Sum-rule bounds on the π polarizability of 2-thiouracil

2-Thiouracil, C₄H₄N₂OS, is the planar ring NH–C(S)–NH–C(O)–CH–CH, numbered 1 to 6 in that order, with S7 on C2 and O8 on C4. The ring atoms lie on a circle in the yz plane, with z pointing from its centre to N1 and numbers increasing from +z towards +y, and outside bonds are radial. It has N1–C2 = 1.37, C2–N3 = 1.37, N3–C4 = 1.40, C4–C5 = 1.47, C5–C6 = 1.36, C6–N1 = 1.37, C2–S7 = 1.67, C4–O8 = 1.22, N–H = 1.01 and C–H = 1.09 Å. Ĥ is the Coulomb Hamiltonian of 10 π electrons (56 more are frozen) in 8 orbitals: π₁² π₂² π₃² π₄² π₅² of Hartree–Fock (RHF) in cc-pVDZ, and the 3 virtual π combinations closest to the STO-3G space. Its rounded integrals define a finite-basis problem, not the continuum one. Energies are in Eh, with totals counted from E(RHF) = −735.139 Eh. The Fock levels are π₁ −0.659, π₂ −0.567 (33% on N1), π₃ −0.495 (32% on N3), π₄ −0.388, π₅ −0.329 (63% on S7), π₆ 0.166 (31% on C6), π₇ 0.187 (33% on C2) and π₈ 0.368 (31% on C4). Percentages are uncertified weights of orbitals on atoms and, below, of vectors in excitations i → a of the RHF determinant (only the largest are listed).

ψ is the lowest of 1176 ¹A′ states (in Cs). An excited state n, at ω above it, has strength s = |⟨n|Z|ψ⟩|², where Z sums the electrons' coordinates. Bound α_zz = 2Σs/ω, and likewise α_yy, in atomic units, from the sums m_k = Σsωᵏ, which are expectation values in ψ, and a sharp floor under ω. Bounds are rounded outwards. Widths are taken from the printed bounds; other table entries, intermediate steps and diagnostics use unrounded values.

Z takes ψ into 1175 excited ¹A′ states, as 41% π₄ → π₇, 20% π₅ → π₆ and 10% π₄ → π₆. The lowest (55% π₅ → π₆) has ω ≥ Δ = 0.273. Both ψ and Δ come from an untimed diagonalization, and are then verified. The sums are m₀ = 7.24777, m₁ = 2.70338, m₂ = 1.08327 and m₃ = 0.480254. Putting every ω at Δ gives Unsöld's α_zz ≤ 2m₀/Δ = 14.496/0.273 ≈ 53.1. The mean is a₁ = m₁/m₀ = 0.37300, so by convexity α_zz ≥ 14.496/0.37300 ≈ 38.8. With the variance b₁² = m₂/m₀ − a₁² ≈ 0.01034, the worst case is a 2×2 matrix with elements a₁, b₁ and a* that has one level at Δ. That needs a* = 0.273 + 0.01034/(0.37300 − 0.273) ≈ 0.3764, so α_zz ≤ 14.496/(0.37300 − 0.01034/0.3764) ≈ 42.0. From m₃ the true element is a₂ ≈ 0.6440, and 14.496/(0.37300 − 0.01034/0.6440) ≈ 40.61 is a lower bound again. In general the sums through m_2k fix k Lanczos steps, and α_zz = 2m₀/(a₁ − b₁²/(a₂ − b₂²/…)). As the derivatives of 1/ω alternate in sign, this is too low when cut off after a_k (Gauss), and too high when closed by the a* that puts a pole at Δ (Radau):
k | a_k | b_k | a* | α_zz ≥ | ≤ | width/middle
1 | 0.3730 | 0.1017 | 0.3764 | 38.8 | 42.0 | 7.9%
2 | 0.6440 | 0.3193 | 0.6538 | 40.61 | 41.21 | 1.5%
3 | 0.9554 | 0.3459 | 0.6697 | 40.97 | 41.09 | 0.29%
4 | 1.025 | 0.4514 | 0.8466 | 41.039 | 41.064 | 0.061%
5 | 1.329 | 0.6109 | 1.046 | 41.0529 | 41.0595 | 0.016%

The 5 steps take 7 ms. At k = 2, Gauss puts the rounded strengths 6.523 at 0.339 and 0.725 at 0.678, and Radau 2.738 at 0.273, 4.407 at 0.421 and 0.102 at 0.977. The uncertified spectrum's main lines are 1.83 at 0.273 (55% π₅ → π₆), 2.64 at 0.345 (61% π₄ → π₇) and 0.691 at 0.413 (37% π₃ → π₇). Radau's pole at Δ gives 49% of its bound, and the real level 33% of α_zz. The upper side has 24% of the unrounded slack. The oscillator strengths sum to 2m₁ = 5.41, against 10 active electrons.

Y takes ψ into 1175 excited ¹A′ states, as 38% π₅ → π₇, 26% π₅ → π₆ and 14% π₂ → π₆. The lowest (55% π₅ → π₆) has ω ≥ Δ = 0.273. Here m₀ = 5.126, so α_yy ≤ 10.25/0.273 ≈ 37.6, and then:
k | a_k | b_k | a* | α_yy ≥ | ≤ | width/middle
1 | 0.3405 | 0.1167 | 0.4748 | 30.1 | 32.9 | 8.9%
2 | 0.6225 | 0.3065 | 0.9090 | 32.17 | 32.63 | 1.4%
3 | 1.103 | 0.3619 | 0.9498 | 32.529 | 32.591 | 0.19%

By each table's last row, the difference α_zz − α_yy lies in [8.4619, 8.5305], and its sign is settled at k = 1. At a frequency ν < 0.273, 2/ω becomes 1/(ω − ν) + 1/(ω + ν). At k = 5, the ν² coefficient of α_zz lies in [372.9, 374.4], and α_zz(ν) in:
ν | k = 1 | k = 2 | k = 5
0.082 | [40.8, 45.1] | [43.03, 44.02] | [43.746, 43.767]
0.16 | [47.6, 58.0] | [51.7, 55.3] | [54.09, 54.28]
0.25 | [70.5, 187.9] | [86.7, 156.9] | [117, 137]